Exact dimer ground states of a spin-(3/2, 3/2, ½) chain with one dimer and a lone spin per cell

Each cell n ∈ ℤ has spins aₙ, bₙ and cₙ of lengths 3/2, 3/2 and ½ (ħ = 1), in that order. With Tₙ = aₙ + bₙ,

H = D + λV, D = Σₙ 0.5 Tₙ², V = Σₙ [cₙ·Tₙ₊₁ + 2 cₙ·Tₙ − aₙ₊₁·Tₙ + bₙ₊₁·Tₙ].

Singlets on these dimers have energy 0. Bracket the range −λ₋ ≤ λ ≤ λ₊ in which no state is lower.

Bounds are rounded outwards (lower ones down, upper ones up), but values after ≈ are rounded to the nearest. Percentages come from the printed bounds.

If C is a spin, or a sum of spins, outside a dimer of total spin T, and has length at most ℓ, then −r T²/2 ≤ C·T ≤ ℓ T²/2, with r = 1 for ℓ = ½ and ℓ + 1 otherwise, the triplet being the worst case. H ≥ 0 as long as each dimer's term in D pays for its terms in λV.

For λ > 0, the terms of V, grouped by dimer, obey (cₙ₋₁ + cₙ + bₙ₊₁)·Tₙ + cₙ·Tₙ − aₙ₊₁·Tₙ ≥ −(7/2 + 1 + 3/2) Tₙ²/2, so λ₊ ≥ 1/6. H is also the sum of the translates of

0.41 T₁² + 0.09 T₂² + λ[c₁·T₂ + 2 c₁·T₁ − a₂·T₁ + b₂·T₁],

which on a₁…b₂ first turns negative at |λ| = 0.1730 for total spin ½, 0.2275 for 3/2, 0.3351 for 5/2 and 0.4538 for 7/2 (and no sooner for any other), so λ₊ ≥ 0.173.

Any state with ⟨λV⟩ < 0 wins once |λ| > ⟨D⟩/|⟨V⟩|. Trial states that gained little or nothing are left out. As a product state that repeats every two cells, couple b₁ + c₁ (spin 2) with a₁ to total spin ½, pointing up, so that ⟨a₁·b₁⟩ = −27/8, ⟨a₁·c₁⟩ = −9/8, ⟨bᶻ₁⟩ = 3/4, ⟨cᶻ₁⟩ = 1/4 and ⟨aᶻ₁⟩ = −1/2; likewise b₂ + c₂ with a₂, pointing down. Per cell this has ⟨D⟩ = 3/8 and ⟨V⟩ = −9/8, so λ₊ ≤ 1/3. The best state of a finite run, with singlets and unpolarized lone spins elsewhere, gives λ₊ ≤ 0.2660 on a₁…b₂ (total spin ½), 0.2231 on c₁…b₃ (0) and 0.2197 on c₁…c₃ (½). Matrix-product states of bond dimension χ give λ₊ ≤ 0.4527/2.1161 ≤ 0.214 (χ = 8), 0.4434/2.1369 ≤ 0.2075 (χ = 16) and 0.4458/2.1557 ≤ 0.2069 (χ = 32). Sharing each term among its copies in a cluster, equally or optimally, gives these lower bounds on λ₊:

best cluster tried of each length | equal shares | optimized | short of 0.2069 by | time
a₁…b₂ | 0.1329 | 0.173 | 16% | 0.05 s
a₁…c₂ | 0.1549 | 0.173 | 16% | 0.07 s
a₁…a₃ | 0.178 | 0.189 | 8.7% | 0.7 s
c₁…a₄ | 0.168 | 0.190 | 8.2% | 4 s

So 0.19 ≤ λ₊ ≤ 0.2069. The lower bound comes from the row c₁…a₄, and the upper from the state with χ = 32, by separate certificates that are not printed.

For λ < 0, the terms of −V, grouped by dimer, obey aₙ₊₁·Tₙ − (cₙ₋₁ + cₙ + bₙ₊₁)·Tₙ − cₙ·Tₙ ≥ −(5/2 + 5/2 + 1/2) Tₙ²/2, so λ₋ ≥ 2/11.

As a product state that repeats every two cells, couple a₁ + b₂ (spin 3) with a₂ to total spin 3/2, pointing up, so that, for example, ⟨a₁·a₂⟩ = −3, ⟨aᶻ₁⟩ = 6/5 and ⟨aᶻ₂⟩ = −9/10; point b₁, c₁, c₂ up. Per cell this has ⟨D⟩ = 63/20 and ⟨V⟩ = 1299/200, so λ₋ ≤ 210/433 ≈ 0.4850. Finite runs give λ₋ ≤ 0.3301 on a₁…b₂ (total spin 3/2), 0.2964 on c₁…b₃ (2) and 0.2835 on c₁…c₃ (5/2). Matrix-product states give λ₋ ≤ 0.8357/3.0769 ≤ 0.2717 (χ = 4), 0.7361/2.8482 ≤ 0.2585 (χ = 8), 0.4661/1.8422 ≤ 0.2531 (χ = 16) and 0.4866/1.9313 ≤ 0.252 (χ = 32). Clusters give these lower bounds on λ₋:

best cluster tried of each length | equal shares | optimized | short of 0.252 by | time
a₁…b₂ | 0.165 | 0.212 | 16% | 0.05 s
a₁…c₂ | 0.178 | 0.213 | 15% | 0.1 s
a₁…a₃ | 0.212 | 0.219 | 13% | 0.6 s
c₁…a₄ | 0.204 | 0.2199 | 13% | 2 s

So 0.2199 ≤ λ₋ ≤ 0.252. The lower bound comes from the row c₁…a₄, and the upper from the state with χ = 32, by separate certificates that are not printed.